Bounds from closed walks for the mass-imbalanced Hubbard model on the honeycomb lattice at n = 1

Spin-½ electrons move on an infinite two-dimensional lattice with sites A and B in each cell. Each cell's bonds, with the far end's cell offset in brackets, are A–B, B–A(1,0), B–A(0,1). Each site has three bonds.

  H = Σ_bonds [−t↑ T↑_ij − t↓ T↓_ij] + Σ_sites U d_i,

with T↑_ij = c†_i↑ c_j↑ + h.c., T↓_ij = c†_i↓ c_j↓ + h.c., n_i = n_i↑ + n_i↓ and d_i = n_i↑ n_i↓. Here t↑ = 1, t↓ = 0.6 and U = 4. There is n = 1 electron per site, with any magnetization, and e is the ground-state energy per site. What do closed walks prove about e and ⟨d⟩?

Bounds are rounded outwards (lower ones down, upper ones up). Gaps come from the printed bounds, as does the percentage after “at least”, which is rounded down.

The Langer–Mattis bound. The lattice is bipartite, with A on one side and B on the other, so averaging over particle–hole conjugation makes every ⟨n_iσ⟩ = ½. Then b_iσ = (2n_i,−σ − 1)c_iσ has {b, b†} = 1 and ⟨{c, b†}⟩ = 0, so c and b obey Pauli's principle as two orbitals would. Since d = (c†b + b†c)/4 + n_σ/2, H is quadratic in them apart from U/4 per site, and a level ε of the spin-up hopping matrix gives the block [[ε, 0.625], [0.625, 0]] for spin up and 0.6 times that for spin down, with U shared in the ratio of the hoppings. Filling the negative levels gives
  e ≥ 1 − avg √(0.64ε² + 1),
where avg is the mean over that matrix's spectrum. The Fermi sea of the mean hopping in a staggered magnetic field ±Δ has ⟨d_i⟩ = ¼ − m_i², m_i being its staggered shift of ⟨n_i↑⟩. With |U|m² ≥ 2Δm − Δ²/|U|,
  e ≤ 1 + Δ²/4 − avg √(0.64ε² + Δ²).

At wave vector k the levels solve ε² − 3 − 2 cos k₁ − 2 cos k₂ − 2 cos(k₁ − k₂) = 0. Let w count the walks of j steps to each site. Then Σw², averaged over the start, is M_2j = avg ε^2j.
  From A (and likewise B), by j:
    1: 1 on B(−1,0), B(0,−1), B. Σw² = 3.
    2: 3 on A; 1 on A(−1,0), A(−1,1), A(0,−1), A(0,1), A(1,−1), A(1,0). Σw² = 15.
    3: 5 on B(−1,0), B(0,−1), B; 2 on B(−1,−1), B(−1,1), B(1,−1); 1 on B(−2,0), B(−2,1), B(0,−2), B(0,1), B(1,−2), B(1,0). Σw² = 93.
    4: 15 on A; 8 on A(−1,0), A(−1,1), A(0,−1), A(0,1), A(1,−1), A(1,0); 2 on A(−2,1), A(−1,−1), A(−1,2), A(1,−2), A(1,1), A(2,−1); 1 on A(−2,0), A(−2,2), A(0,−2), A(0,2), A(2,−2), A(2,0). Σw² = 639.
    5: 31 on 3 sites; 18 on 3 sites; 11 on 6 sites; 3 on 6 sites; 2 on 3 sites; 1 on 6 sites. Σw² = 4653.
    6: 93 on A; 60 on 6 sites; 24 on 6 sites; 15 on 6 sites; 3 on 12 sites; 1 on 6 sites. Σw² = 35169.
So M_2 = 3, M_4 = 15, M_6 = 93, M_8 = 639, M_10 = 4653 and M_12 = 35169.

In x = ε², the square root has negative even derivatives and positive odd ones. So Gauss's quadrature overestimates its mean, and Radau's, with an extra node at x = 0, underestimates it.
  One Gauss node, at M_2: e ≥ 1 − √(0.64 × 3 + 1) ≥ −0.7089.
  One Radau node, at M_4/M_2 = 5 with weight M_2²/M_4 = 0.6, and Δ = 1.6: 1 + 0.64 − (0.4) × 1.6 − (0.6)√(0.64 × 5 + 2.56) gives e ≤ −0.4400.
More nodes are zeros of the orthogonal polynomials P_(j+1) = εP_j − a_j P_(j−1), with a_j = 3, 2, 3, 5/3, 44/15, 393/220. Each sum is of weight × square root, and its bound is certified from unrounded values.
  Gauss, to M_6: x² − 8x + 9 = 0 at 1.35425 and 6.64575; 0.68898 × 1.36628 + 0.31102 × 2.29200 ≈ 1.65420, so e ≥ −0.6542.
  Radau, to M_8, Δ = 1.6: 3x² − 29x + 52 = 0 at 2.37818 and 7.28849; 0.19231 × 1.60000 + 0.58792 × 2.02040 + 0.21977 × 2.68787 ≈ 2.08624, so e ≤ −0.4462.
  Gauss, to M_10: 5x³ − 63x² + 204x − 132 = 0 at 0.85976, 3.93308 and 7.80715; 0.49109 × 1.24509 + 0.36018 × 1.87541 + 0.14873 × 2.44879 ≈ 1.65114, so e ≥ −0.6512.
  Radau, to M_12, Δ = 1.6: 44x³ − 633x² + 2555x − 2524 = 0 at 1.46616, 4.84523 and 8.07498; 0.10381 × 1.60000 + 0.50615 × 1.87039 + 0.27609 × 2.37927 + 0.11395 × 2.77993 ≈ 2.08646, so e ≤ −0.4464.
Walks of 16 steps give −0.6509 ≤ e ≤ −0.4464, and of 24 or 32 steps give −0.6508 ≤ e ≤ −0.4464, in <0.1 s. By Radau's rule the lower formula is at most −0.6507.

Anderson's bound instead spreads one cell of H − μN over equivalent terms of an operator h on the sites A01 B01 A02 B10 A11 B11, numbered from 1, and takes its lowest level over all particle numbers. Sites are named by position, so B10 is site B of cell (1,0). The best weights, at μ = 1.92, round to
  h = −1.18(T↓_12 + T↓_23 + T↓_45 + T↓_56)/4 − 0.62 T↓_25 − 1.94(T↑_12 + T↑_23 + T↑_45 + T↑_56)/4 − 1.06 T↑_25 + 0.58(d_1 + d_3 + d_4 + d_6)/4 + 7.42(d_2 + d_5)/2 − 0.18(n_1 + n_3 + n_4 + n_6)/4 − 3.66(n_2 + n_5)/2.
With 0, 1, 2, … electrons the lowest levels are about 0.00, −3.05, −4.63, −4.95, −5.142, −5.156, −5.172, −5.10, −5.03, −4.79, −4.41, −2.78, 0.32. The proved minimum gives e ≥ [−5.1719 + 1.92 × 2]/2 ≥ −0.6660.
Below, U varies, and the best bounds' gap is relative to |upper bound|.
U | Langer–Mattis | cluster | upper bound | gap
1 | −1.0419 | −1.1545 | −1.0077 | 3.4%
2 | −0.8766 | −0.9602 | −0.7603 | 15%
4 | −0.6508 | −0.6660 | −0.4464 | 46%
8 | −0.4132 | −0.3588 | −0.2352 | 53%
16 | −0.2293 | −0.1736 | −0.1193 | 46%
The cluster is better at U = 8 and 16. At large U the two formulas tend to −3.84/|U| and −1.92/|U|.

At U = 4, a matrix-product state of bond dimension 120 on independent strips improves the upper bound to −0.4734, so at least 13% of the gap between the two 32-step bounds lies on the upper side. Thus −0.6508 ≤ e ≤ −0.4734. The lower bound comes from walks of 32 steps, by a separate certificate that is not shown. Since e is concave in U with slope ⟨d⟩, the chord to U = 8 gives ⟨d⟩ ≥ (−0.3588 + 0.4734)/4 ≥ 0.028, and that to U = 1 gives ⟨d⟩ ≤ (−0.4734 + 1.0419)/3 ≤ 0.190. Uncertified, the lower formula's slope is 0.088, and the best trial state has 0.089.